A sum of squares for a Heisenberg magnet on a graph of six sites and eight bonds

Site i has spin sᵢ and spin vector Sᵢ (ħ = 1). Enclose the lowest eigenvalue E₀ of
  (a) H = 2S₁·S₂ + 2S₁·S₃ − S₂·S₃ − S₂·S₄ + 2S₃·S₄ − S₃·S₅ − S₃·S₆ − S₅·S₆, with all spins 1/2
  (b) H = 2S₁·S₂ − S₁·S₃ + 2S₂·S₃ + 2S₂·S₄ + 2S₃·S₄ + 2S₃·S₅ + 2S₃·S₆ − S₅·S₆, with all spins 1/2

Bounds are rounded outwards (lower ones down, upper ones up). Percentages come from the rounded numbers as printed.

(a) The aim is to write the energy as a constant plus squares A†A, whose means cannot be negative. Write [i j] for 4Sᵢ·Sⱼ. For spins ½, [i j]² = 3 − 2[i j] and [i j][j k] + [j k][i j] = 2[i k]. H is unchanged by the site permutation (5 6). Average the ground state over the group that this generates, and write ≃ between operators that then have equal means. Let K = 4H ≃ 2[1 2] + 2[1 3] − [2 3] − [2 4] + 2[3 4] − 2[3 5] − [5 6], and take
  A₁ = 6[1 4] + 8[2 3] + 9[2 4] + 2[4 5]
    A₁² = 555 − 72[1 4] + 96[1 4][2 3] + 108[1 2] + 24[1 5] − 128[2 3] + 144[3 4] + 32[2 3][4 5] − 162[2 4] + 36[2 5] − 8[4 5]
  A₂ = [1 2] + 4[1 5] + 4[2 5] + 6[3 5] + 2[4 5]
    A₂² = 219 + 30[1 2] − 24[2 5] − 24[1 5] + 12[1 2][3 5] + 4[1 2][4 5] + 48[1 3] + 16[1 4] + 48[2 3] + 16[2 4] − 72[3 5] + 24[3 4] − 8[4 5]
  A₃ = 7 − [1 2] + 6[1 4] − 4[2 3] + 2[2 4] + 4[3 4] + [4 5] + [4 6]
    A₃² = 274 + 8[1 2] + 8[1 4] − 72[2 3] − 24[2 4] + 8[3 4] + 12[4 5] + 12[4 6] + 56[1 3] − 8[1 2][3 4] − 2[1 2][4 5] − 2[1 2][4 6] − 48[1 4][2 3] + 12[1 5] + 12[1 6] − 8[2 3][4 5] − 8[2 3][4 6] + 4[2 5] + 4[2 6] + 8[3 5] + 8[3 6] + 2[5 6] ≃ 274 + 8[1 2] + 8[1 4] − 72[2 3] − 24[2 4] + 8[3 4] + 24[4 5] + 56[1 3] − 8[1 2][3 4] − 4[1 2][4 5] − 48[1 4][2 3] + 24[1 5] − 16[2 3][4 5] + 8[2 5] + 16[3 5] + 2[5 6]
  A₄ = 7 + [1 2] + [1 3] + [3 4] − [3 5]
    A₄² = 61 + 12[1 2] + 12[1 3] + 12[3 4] − 16[3 5] + 2[2 3] + 2[1 2][3 4] − 2[1 2][3 5] + 2[1 4] − 2[1 5] − 2[4 5]
Let W = A₁² + 2A₂² + 2A₃² + 12A₄², and compare it with the energy term by term:
operator | coefficient in W | in 180K
[1 2] | 108 + 2·30 + 2·8 + 12·12 = 328 | 360
[1 3] | 2·48 + 2·56 + 12·12 = 352 | 360
[2 3] | −128 + 2·48 + 2·(−72) + 12·2 = −152 | −180
[2 4] | −162 + 2·16 + 2·(−24) = −178 | −180
[3 4] | 144 + 2·24 + 2·8 + 12·12 = 352 | 360
[3 5] | 2·(−72) + 2·16 + 12·(−16) = −304 | −360
[5 6] | 2·2 = 4 | −180
[1 4] | −72 + 2·16 + 2·8 + 12·2 = 0 | 0
[1 4][2 3] | 96 + 2·(−48) = 0 | 0
[1 5] | 24 + 2·(−24) + 2·24 + 12·(−2) = 0 | 0
[2 3][4 5] | 32 + 2·(−16) = 0 | 0
[2 5] | 36 + 2·(−24) + 2·8 = 4 | 0
[4 5] | −8 + 2·(−8) + 2·24 + 12·(−2) = 0 | 0
[1 2][3 5] | 2·12 + 12·(−2) = 0 | 0
[1 2][4 5] | 2·4 + 2·(−4) = 0 | 0
[1 2][3 4] | 2·(−8) + 12·2 = 8 | 0
1 | 555 + 2·219 + 2·274 + 12·61 = 2273 | 0
So 180K ≃ W − 2273 + 32[1 2] + 8[1 3] − 28[2 3] − 2[2 4] + 8[3 4] − 56[3 5] − 184[5 6] − 4[2 5] − 8[1 2][3 4]. As ⟨W⟩ ≥ 0 and each bracket is −3 or 1, 4E₀ ≥ (−2273 − 96 − 24 − 28 − 2 − 24 − 56 − 184 − 4 − 72)/180 = −15.35.

For an upper bound, take the state with
  the singlets S₁·S₂ = S₃·S₄ = −3/4
  S₅ᶻ = S₆ᶻ = 1/2
A bond between separate factors of the state gives ⟨Sᵢᶻ⟩⟨Sⱼᶻ⟩. This gives ⟨H⟩ = 2·(−3/4) + 2·(−3/4) − (1/2)·(1/2) = −13/4 = −3.25.

Hence −3.8375 ≤ E₀ ≤ −3.25, a gap of 18% of the trial energy's depth below the spectrum's mean (at 0). Numerically (uncertified) E₀ ≈ −3.6497, so the upper bound has 68% of the slack.

(b) Average as before. Let K = 4H ≃ 2[1 2] − [1 3] + 2[2 3] + 2[2 4] + 2[3 4] + 4[3 5] − [5 6], and take
  A₁ = 4 − 3[1 3] − 4[1 4] + [2 3] + 2[3 4]
    A₁² = 106 − 58[1 3] − 76[1 4] + 6[2 3] + 32[3 4] − 6[1 2] − 8[1 4][2 3] + 4[2 4]
  A₂ = 10 + [2 3] + [3 4] + 2[3 5] + 2[3 6]
    A₂² = 130 + 18[2 3] + 18[3 4] + 32[3 5] + 32[3 6] + 2[2 4] + 4[2 5] + 4[2 6] + 4[4 5] + 4[4 6] + 8[5 6] ≃ 130 + 18[2 3] + 18[3 4] + 64[3 5] + 2[2 4] + 8[2 5] + 8[4 5] + 8[5 6]
  A₃ = 10 + 3[1 2] + 2[1 4] + [2 3] + 2[2 4]
    A₃² = 154 + 50[1 2] + 44[1 4] + 18[2 3] + 44[2 4] + 6[1 3] + 4[1 4][2 3] + 4[3 4]
Let W = A₁² + 3A₂² + 2A₃²:
operator | in W | in 48K
[1 2] | −6 + 2·50 = 94 | 96
[1 3] | −58 + 2·6 = −46 | −48
[2 3] | 6 + 3·18 + 2·18 = 96 | 96
[2 4] | 4 + 3·2 + 2·44 = 98 | 96
[3 4] | 32 + 3·18 + 2·4 = 94 | 96
[3 5] | 3·64 = 192 | 192
[5 6] | 3·8 = 24 | −48
[1 4] | −76 + 2·44 = 12 | 0
[1 4][2 3] | −8 + 2·4 = 0 | 0
[2 5] | 3·8 = 24 | 0
[4 5] | 3·8 = 24 | 0
1 | 106 + 3·130 + 2·154 = 804 | 0
So 48K ≃ W − 804 + 2[1 2] − 2[1 3] − 2[2 4] + 2[3 4] − 72[5 6] − 12[1 4] − 24[2 5] − 24[4 5]. Thus 4E₀ ≥ (−804 − 6 − 2 − 2 − 6 − 72 − 12 − 24 − 24)/48 = −119/6 ≥ −19.8334.

For an upper bound, take −4a + 5b − 2c + d, where a = (1,2)(3,5)(4,6), b = (1,5)(2,4)(3,6), c = (1,4)(2,3)(5,6), d = (1,3)(2,6)(4,5) are products of singlets (↑↓ − ↓↑)/√2. Between two of them, Sᵢ·Sⱼ is −3/4 or 3/4 times the overlap if their bonds link i to j in an odd or even number of steps, and otherwise 0. So
  ⟨a|H|a⟩ = (3/4)(−2 − 2) = −3
  ⟨a|b⟩ = −1/4, ⟨a|H|b⟩ = (−3/16)(−2 − 1 − 2 − 2 + 2 − 2 − 2 − 1) = 15/8
  ⟨a|c⟩ = −1/4, ⟨a|H|c⟩ = (−3/16)(−2 − 1 − 2 + 2 − 2 − 2 + 2 + 1) = 3/4
  ⟨a|d⟩ = 1/4, ⟨a|H|d⟩ = (3/16)(−2 + 1 + 2 + 2 + 2 − 2 − 2 − 1) = 0
  ⟨b|H|b⟩ = (3/4)(−2 − 2) = −3
  ⟨b|c⟩ = 1/4, ⟨b|H|c⟩ = (3/16)(2 + 1 − 2 − 2 + 2 + 2 − 2 + 1) = 3/8
  ⟨b|d⟩ = −1/4, ⟨b|H|d⟩ = (−3/16)(−2 + 1 + 2 − 2 − 2 + 2 − 2 + 1) = 3/8
  ⟨c|H|c⟩ = (3/4)(−2 + 1) = −3/4
  ⟨c|d⟩ = −1/4, ⟨c|H|d⟩ = (−3/16)(2 + 1 − 2 − 2 + 2 − 2 + 2 + 1) = −3/8
  ⟨d|H|d⟩ = (3/4)(1) = 3/4
and ⟨H⟩ = [16·(−3) − 40·(15/8) + 16·(3/4) + 25·(−3) − 20·(3/8) + 10·(3/8) + 4·(−3/4) − 4·(−3/8) + 3/4]/[16 − 40·(−1/4) + 16·(−1/4) − 8·(1/4) + 25 − 20·(1/4) + 10·(−1/4) + 4 − 4·(−1/4) + 1] = −127/29 ≤ −4.3793.

Hence −4.9584 ≤ E₀ ≤ −4.3793, a gap of 13% of the trial energy's depth below the spectrum's mean (at 0). Numerically E₀ ≈ −4.5674, so the lower bound has 68% of the slack.